Delsarte–Yudin and Cohn–Woo three-point bounds for 11 axes on ℝP³ with the Gaussian core exp(−2.5r²)

N = 11 undirected axes in ℝ⁴ act as classical particles. Two at an angle θ have the distance r = sin θ. (As unit quaternions they are orientations of a rigid body, and θ is half the rotation angle.) The energy E sums exp(−2.5r²) over all 55 pairs, and E₀ is its minimum.

Bounds are rounded outwards (lower ones down, upper ones up). The percentages that pairs and triples leave or close come from the printed bounds, and shares of the slack are rounded so that they add up.

With t = cos²θ, a pair has f(t) = exp(2.5t − 2.5). The zonal polynomials of ℝP³ are P₁ = (4t − 1)/3, P₂ = (16t² − 12t + 1)/5, P₃ = (64t³ − 80t² + 24t − 1)/7, P₄ = (256t⁴ − 448t³ + 240t² − 40t + 1)/9, … By the addition theorem, each structure factor S_k = 1 + (2/11) Σ_pairs P_k(t) is a sum of squares. For h = Σ c_k P_k,
E = 60.5 c₀ − 5.5 h(1) + Σ_pairs (f − h) + 5.5 Σ_(k≥1) c_k S_k,
so E₀ ≥ 60.5 c₀ − 5.5 h(1) if h ≤ f and c₁, c₂, … ≥ 0.

Where should h touch f? The uniform moments are ⟨t^j⟩ = 1/4, 1/8, 5/64, … If S₁ to S_m vanished, a particle's 10 partners would have Σ t^j = 11⟨t^j⟩ − 1 = 7/4, 3/8, −9/64, … up to j = m. Rule m, the Gauss or Radau quadrature for these sums, puts w partners at each root t of a polynomial. As f's derivatives are nonnegative, its Hermite interpolant there is an h ≤ f. Each has c_k ≥ 0, and proves E₀ ≥ 5.5 Σ w f. The last column is the rule's own 1 + Σ w P_(m+1)(t), which no real configuration can make negative. All entries are calculated from the unrounded t and w.
m | polynomial | t (w) | f(t) | lower bound | S_(m+1)
1 | 40t − 7 | 7/40 (10) | 0.1271 | 6.992 | −0.22
2 | t(14t − 3) | 0 (1.83), 3/14 (8.17) | 0.08208, 0.1403 | 7.1275 | 2.0
At m = 3, 16t² + 48t − 9 has a root outside (0, 1). Rule 2 has S₄ = 0.82, S₅ = 0.37, S₆ = 1.8, S₇ = 0.51, S₈ = 0.93, and nothing negative up to k = 14, so by duality those degrees add nothing.

For an explicit h of degree 2, round the nodes to 0, 0.2, 0.2 (doubled where h is tangent). Calculated unrounded and shown to 6 decimals, f's divided differences are
order 0: 0.082085, 0.135335, 0.135335
order 1: 0.266251, 0.338338
order 2: 0.360434
h = 0.082085 + 0.266251t + 0.360434t(t − 0.2)
= 0.082085 + 0.194165t + 0.360434t²
= 0.17568 + 0.348368 P₁ + 0.112636 P₂.
Here f − h = t(t − 0.2)² f⁽³⁾(ξ)/6 ≥ 0, h(1) = 0.636684 and E₀ ≥ 7.126.

Could real particles follow rule 2? Call its shells A, B. The polynomials ℓ_a = Σ ℓ_ak P_k that are 1 on shell a and 0 on the others are −0.1667 − 3.5 P₁, 1.1667 + 3.5 P₁. Sums of their products would be uniform averages, so a pair in shell c, at t, would carry 11 Σ ℓ_ak ℓ_bk P_k(t)/n_k − ℓ_a(1)δ_bc − ℓ_b(1)δ_ac triangles with the other sides a and b, where n_k = 1, 9 counts harmonics. The table uses the unrounded t and ℓ.
ab on c | Gram determinant (best signs) | count
AA on A | 1 | 2.648
AB on A | 0.786 | −1.815
BB on A | 0.571 | 9.981
AA on B | 0.786 | −0.407
AB on B | 0.571 | 2.241
BB on B | 0.556 | 4.926
The count is negative for AB on A and AA on B.

For three distinct particles x, y, z let u = x·y, v = x·z, p = y·z − uv and q = (1 − u²)(1 − v²). The zonal polynomials of the azimuths about x become Q₀ = 1, Q₁ = p, Q₂ = (3p² − q)/2, Q₃ = (5p³ − 3pq)/2, Q₄ = (35p⁴ − 30p²q + 3q²)/8, Q₅ = (63p⁵ − 70p³q + 15pq²)/8, … Averaged over triples, for i, j of the parity of k, M_k[i, j] = 9⟨u^i v^j Q_k⟩ + ⟨u^(i+j) (1 − u²)^k⟩ is positive semidefinite, by the same addition theorem, and the Gram determinant requires q ≥ p². A semidefinite program adds this up to total degree D, and interval arithmetic verifies its bound.
D | moments | nearest shells t (w) with w > 0.06, uncertified | lower bound | seconds
8 | 14 | 0 (1.3), 0.12 (2.5), 0.23 (6.2) | 7.1347 | 0.2
12 | 33 | 0.06 (3.3), 0.18 (1.9), 0.25 (4.9) | 7.1406 | 0.3
16 | 63 | 0.01 (0.7), 0.11 (3.9), 0.25 (5.3) | 7.1418 | 0.8
20 | 107 | 0.01 (0.9), 0.11 (3.8), 0.25 (5.4) | 7.1421 | 3.0
24 | 168 | 0.18 (10) | no gain | 33
At D = 24 the partners aren't all resolved into sharp shells. Each t is a group's mean, and the rms spread about the means is 0.08.

The best of 1000 numerical descents has, numerically, 3 kinds of site (6 + 4 + 1). Its pairs lie at t = 0 (×4), 0.089 (×12), 1/9 (×6), 0.162 (×3), 0.234 (×24), 0.299 (×6), where f = 0.08208, 0.1026, 0.1084, 0.1232, 0.1473, 0.1731 (at the unrounded t). Its verified energy gives 7.1421 ≤ E₀ ≤ 7.1525. Random positions average 10.639, so the correlation energy (the amount that the upper bound saves) is 3.487. Pairs alone leave 0.72% of the correlation energy. Triples close 28.8% of that at D = 8, 52.4% at D = 12, 57.2% at D = 16, 58.4% at D = 20 and 58.4% at D = 24, leaving 0.30%.

At D = 12 the gain over pairs (uncertified) falls to under 1% without M₁, 24% without M₂ and under 1% without M₃. It stays above 95% without any one of q ≥ p², M₀, M₄ and M₅. These tests don't cover the other constraints. At D = 24, S₁ to S₄ are 0, 0.0051, 2.1, 0.61 in the relaxed optimum (where 0 means under 10⁻⁴) and 0.00027, 0.019, 2.0, 0.64 in the trial. On the trial, the certificate's slack comes from penalized triangles (38%), M₆ (27%), M₂ (19%), M₄ (8%) and smaller terms (8%).